Is there a complete gap above band 4 of a rectangular lattice with plane group pg?

An atom in the infinite continuum has H = −∇² + V with

V = 2 cos x + 3 sin x cos y − 2 sin 2x sin y.

The coordinates are the phases bᵢ·r of the cell's reciprocal basis, so ∇² = ∂x² + 1.5∂y², with energies in units of ħ²b₁²/2m. Reciprocal vectors G = (h, j) have integer entries, and |G|² = h² + 1.5j². Bound Δ = min E₅(k) − max E₄(k), over the whole Brillouin zone of the primitive cell.

Bounds are rounded outwards (lower ones down, upper ones up), and squared distances are rounded up. Percentages and bounds on Δ come from the printed numbers, unless marked “before rounding” or “by slope”.

Term by term V ≥ −(2×1 + 3×1 + 2×1) = −7, and subdividing the cell proves V ≥ v = −4.34. Treated as separate oscillators (uncertified), the wells give Δ ≈ 1.6.

well at (in units of π) | per primitive cell | V | curvatures κ | quanta √(2κ) | lowest level
(1.26, 0.24) | 2 | −4.33 | 3.68, 9.14 | 2.71, 4.28 | −0.84

Symmetry and time reversal leave 1/4 of the zone, a quadrilateral with corners Γ = (0, 0), X = (1/2, 0), Y = (0, 1/2) and S = (1/2, 1/2), where |k|² ≤ 5/8. Plane waves up to a cutoff give upper bounds. On the rest H(k) ≥ d(G) = (|G| − |k|max)² − 4.34. If every d exceeds 1.8, subtracting Σ V|G⟩⟨G|V/(d − 1.8) over them (Schur) gives a lower matrix, whose levels below 1.8 are lower bounds at every k. Where a coarse search puts the edges, the two matrices give:

G² up to | waves | least d | E₄ at X | E₅ at X
4 | 11 | (√5.5 − 0.791)² − 4.34 ≈ −1.9 | ≤ 0.990, no lower bound | ≤ 1.648, no lower bound
9 | 23 | (√10 − 0.791)² − 4.34 ≈ 1.3 | ≤ 0.791, no lower bound | ≤ 1.048, no lower bound
17.5 | 51 | (√22 − 0.791)² − 4.34 ≈ 10.9 | [0.7140, 0.7170] | [0.9737, 0.9814]
38.5 | 103 | (√40 − 0.791)² − 4.34 ≈ 26.3 | [0.715422, 0.715439] | [0.977347, 0.977352]

With 103 waves, the symmetry points and corners show that Δ ≤ 0.978 − 0.715 = 0.263:

k | levels for V = 0 | lower bands, roughly | E₄ | E₅
Γ | 0, 1 (×2), 3/2 (×2) | −1.71, −1.12, 0.15 | [0.603, 0.604] | [1.138, 1.139]
X | 1/4 (×2), 7/4 (×4) | −1.71, −1.14, 0.14 | [0.715, 0.716] | [0.977, 0.978]
Y | 3/8 (×2), 11/8 (×4) | −1.47, −1.47, 0.37 | [0.372, 0.373] | [1.519, 1.520]
S | 5/8 (×4), 21/8 (×4) | −1.47, −1.47, 0.33 | [0.333, 0.334] | [1.669, 1.670]

In between, use that H(k) − |k|² is affine in k. Cut the domain into six cells and freeze the four lowest states of each centre. Their top Ritz value is at least E₄ and convex in k, so the corners prove E₄ ≤ 0.833:

corners | top Ritz value there
Γ, Y, (1/4, 1/4) | 0.796, 0.571, 0.617
Γ, (1/4, 0), (1/4, 1/4) | 0.671, 0.682, 0.680
(1/4, 0), X, (1/4, 1/4) | 0.694, 0.813, 0.653
(1/4, 1/4), Y, S | 0.625, 0.533, 0.482
(1/4, 1/4), X, (1/2, 1/4) | 0.633, 0.833, 0.620
(1/4, 1/4), (1/2, 1/4), S | 0.645, 0.602, 0.417

For E₅, cut the domain afresh, and in each cell add to the lower matrix a large multiple of the projector on the centre's four lowest states. That has rank four, so the least eigenvalue μ is still at most E₅. For any point c, μ − |k − c|² is concave in k, so its least value at the corners bounds the whole cell. With rounded entries this gives E₅ ≥ 0.886:

corners | μ there | c | squared distance to c | least difference
Γ, Y, (1/4, 1/4) | 0.949, 1.334, 1.241 | Γ | 0, 0.375, 0.157 | 0.949
Γ, X, (1/4, 1/4) | 1.080, 0.890, 1.172 | (0.44, 0) | 0.194, 0.004, 0.130 | 0.886
(1/4, 1/4), Y, S | 1.212, 1.365, 1.544 | (1/4, 1/4) | 0, 0.157, 0.157 | 1.208
(1/4, 1/4), (3/8, 1/8), (1/2, 1/4) | 1.252, 1.048, 1.202 | (3/8, 1/8) | 0.040, 0, 0.040 | 1.048
(1/4, 1/4), (1/2, 1/4), S | 1.204, 1.213, 1.591 | (0.36, 0.25) | 0.013, 0.020, 0.114 | 1.191
(3/8, 1/8), X, (1/2, 1/4) | 1.059, 0.918, 1.181 | X | 0.040, 0, 0.094 | 0.918

Conversely, E₄ ≥ 0.715422 at X and E₅ ≤ 0.977352 there too, so Δ ≤ 0.261930. The slack is the distance to that, as a share of its size. Now bisect the worst cell repeatedly, each half keeping its parent's bound if that is better. Here the corner values and distances aren't rounded. For comparison, the last column uses only that √(E + 4.34) has slope at most 1 in k, with at least as many cells.

cells | max E₄ ≤ | min E₅ ≥ | Δ ≥ | slack | time | Δ ≥, by slope
2 + 2 | 1.006 | 0.811 | −0.195 | 174% | 37 ms | −3.529
6 + 6 | 0.833 | 0.887 | 0.054 | 79% | 0.1 s | −2.013
24 + 24 | 0.71597 | 0.97701 | 0.26104 | 0.34% | 0.7 s | −0.670
100 + 100 | 0.715439 | 0.977347 | 0.261908 | 0.0084% | 2.7 s | −0.065

So 0.261908 ≤ Δ ≤ 0.261930, and the gap is complete. Before rounding, the cutoff's uncertainty in the two levels behind the upper bound makes up nearly all of this interval. Discarding the cells whose bounds rule them out puts the maximum within 0.0079 of X and the minimum within 0.0031 of X, up to symmetry. The oscillator estimate is about 6.1 times the gap.

The same proof at other depths gives:

V scaled by | max E₄ | min E₅ | Δ
0.25 | [1.646, 1.647] | [1.532, 1.533] | [−0.115, −0.113]
0.5 | [1.418, 1.420] | [1.418, 1.420] | [−0.002, 0.002]
0.75 | [1.122, 1.123] | [1.160, 1.161] | [0.037, 0.039]
1 | [0.715422, 0.715439] | [0.977347, 0.977352] | [0.261908, 0.261930]

The gap opens between 0.25 and 0.75 times this depth.